Glauber dynamics of the Ising antiferromagnet in a field on the cubic lattice with a site on every edge

Every site of the cubic lattice with a site on every edge (each corner site has 6 neighbours; each edge site has 2 neighbours) has a spin + or −. A configuration's weight has a factor 2/3 per bond with equal spins and 3 per +. At rate 1 each site is redrawn given the rest. Bound the generator's least nonzero decay rate Δ, for all large periodic systems whose sides are multiples of 6 cells.

All bounds and ranges are rounded outwards (lower limits down, upper ones up). The percentage width comes from the printed bounds.

Dobrushin's bound. A one-site difference between two coupled copies heals at rate 1. It spreads to a neighbour no faster than its influence, the total variation by which it changes that neighbour's law. So Δ ≥ 1 − Σ influence. Throughout, outside neighbours are treated as independent, even if shared or adjacent, which only adds cases. A site's law, as one neighbour (the partner) changes, with one row for each value of its odds:
other neighbours | odds +:− without the partner | P(+) if the partner is +, − | influence (decimals rounded up)
corner site:
+++++ | 32:81 | 64/307, 16/43 | 0.1637
++++− | 8:9 | 16/43, 4/7 | 60/301
+++−− | 2:1 | 4/7, 3/4 | 5/28
++−−− | 9:2 | 3/4, 27/31 | 15/124
+−−−− | 81:8 | 27/31, 243/259 | 540/8029
−−−−− | 729:32 | 243/259, 2187/2251 | 0.0334
edge site:
+ | 2:1 | 4/7, 3/4 | 5/28
− | 9:2 | 3/4, 27/31 | 15/124
Here weighting corner and edge sites 5:3 multiplies each term by the neighbour's weight over the site's, and 1 − max((18/5)·5/28, (10/3)·60/301) gives Δ ≥ 101/301.

Pairs. Minus the generator is a sum H of projectors hₓ = 1 − (conditional average over site x), which commute unless adjacent, so H² ≥ H + Σ{h,h′} over bonds. Also {h,h′} ≥ −c(th + h′/t) for any t > 0, with c the two sites' maximal correlation given the rest. The largest distinct values:
their odds without each other | joint weights | c²
32:81, 2:1 | [[64,48], [243,81]] | 6480²/(112·324·307·129) = 0.0292
32:81, 9:2 | [[192,64], [729,108]] | 25920²/(256·837·921·172) = 0.0198
8:9, 2:1 | [[16,12], [27,9]] | 180²/(28·36·43·21) = 75/2107
8:9, 9:2 | [[48,16], [81,12]] | 720²/(64·93·129·28) = 0.0241
2:1, 2:1 | [[4,3], [3,1]] | 5²/(7·4·7·4) = 25/784
2:1, 9:2 | [[36,12], [27,4]] | 180²/(48·31·63·16) = 75/3472
So c ≤ 0.1887. Then weighting corner and edge sites 7:4 multiplies each term by the neighbour's weight over the site's, and 1 − max((24/7)·0.1887, (7/2)·0.1887) gives Δ ≥ 0.339.

The coefficient of h may depend on the other sites, which h leaves alone. An exact check shows {h,h′} + ah + a′h′ ≥ 0 with these a, listed by the site's odds without its partner, for partner +, −:
corner site: 32:81 → 0.1, 0.07; 8:9 → 0.11, 0.12; 2:1 → 0.09, 0.14; 9:2 → 0.06, 0.14; 81:8 → 0.03, 0.12; 729:32 → 0.01, 0.1
edge site: 2:1 → 0.29, 0.38; 9:2 → 0.21, 0.29
Over its bonds, a site's a add up, for example, to 6·0.1 = 0.6 amid ++++++ (corner); 0.07 + 5·0.11 = 0.62 amid +++++− (corner); 2·0.12 + 4·0.09 = 0.6 amid ++++−− (corner); 3·0.14 + 3·0.06 = 0.6 amid +++−−− (corner); 2·0.29 = 0.58 amid ++ (edge); 0.38 + 0.21 = 0.59 amid +− (edge); 2·0.29 = 0.58 amid −− (edge). The largest possible sum is 0.62, so Δ ≥ 0.38.

Clusters. A semidefinite program shares the products in H² among the bonds and the connected sets of k sites, so that each set's Σb{h,h′} + Σah is ≥ 0 for every boundary. Then Δ ≥ 1 − Σa, summed over the sets that contain a site.
k | shapes | boundary cases | Δ ≥ (each a constant) | Δ ≥ (each a depends on the neighbours) | unknowns in the latter | seconds
2 | 1 | 12 | 0.346 | 0.421 | 16 | 0.02
3 | 2 | 48 | 0.409 | 0.433 | 54 | 0.09
4 | 2 | 88 | 0.411 | 0.436 | 84 | 0.7
5 | 4 | 259 | 0.417 | 0.438 | 158 | 21
Without the positive products of non-neighbours, k = 5 gives 0.428.

Upper bound. Δ ≤ ⟨H²⟩/⟨H⟩ for any test function. Take Σεₓuₓ, with u = 1, −1 on +, − and ε alternating in sign, of size 3:2 on corner and edge sites. With dₓ = hₓuₓ, the ratio is 1 + 2Σ_bonds Re(ε*ε′)⟨dd′⟩/Σ_sites |ε|²⟨d²⟩. Each average lies between its extremes over all boundary conditions of a surrounding patch:
patch | ⟨d²⟩ corner | ⟨d²⟩ edge | ⟨dd′⟩ | Δ ≤
8 sites (0.03 s) | 0.803 to 0.844 | 0.635 to 0.869 | 0.11 to 0.149 | 0.561
10 sites (0.05 s) | 0.805 to 0.843 | 0.651 to 0.846 | 0.112 to 0.144 | 0.546
14 sites (0.07 s) | 0.808 to 0.841 | 0.682 to 0.764 | 0.117 to 0.129 | 0.497
20 sites (2 s) | 0.815 to 0.841 | 0.694 to 0.761 | 0.118 to 0.129 | 0.492
Per cell, the last is 1 + (−72·0.118)/(9·0.841 + 12·0.761). So 0.438 ≤ Δ ≤ 0.492, a width of 11% of the upper bound.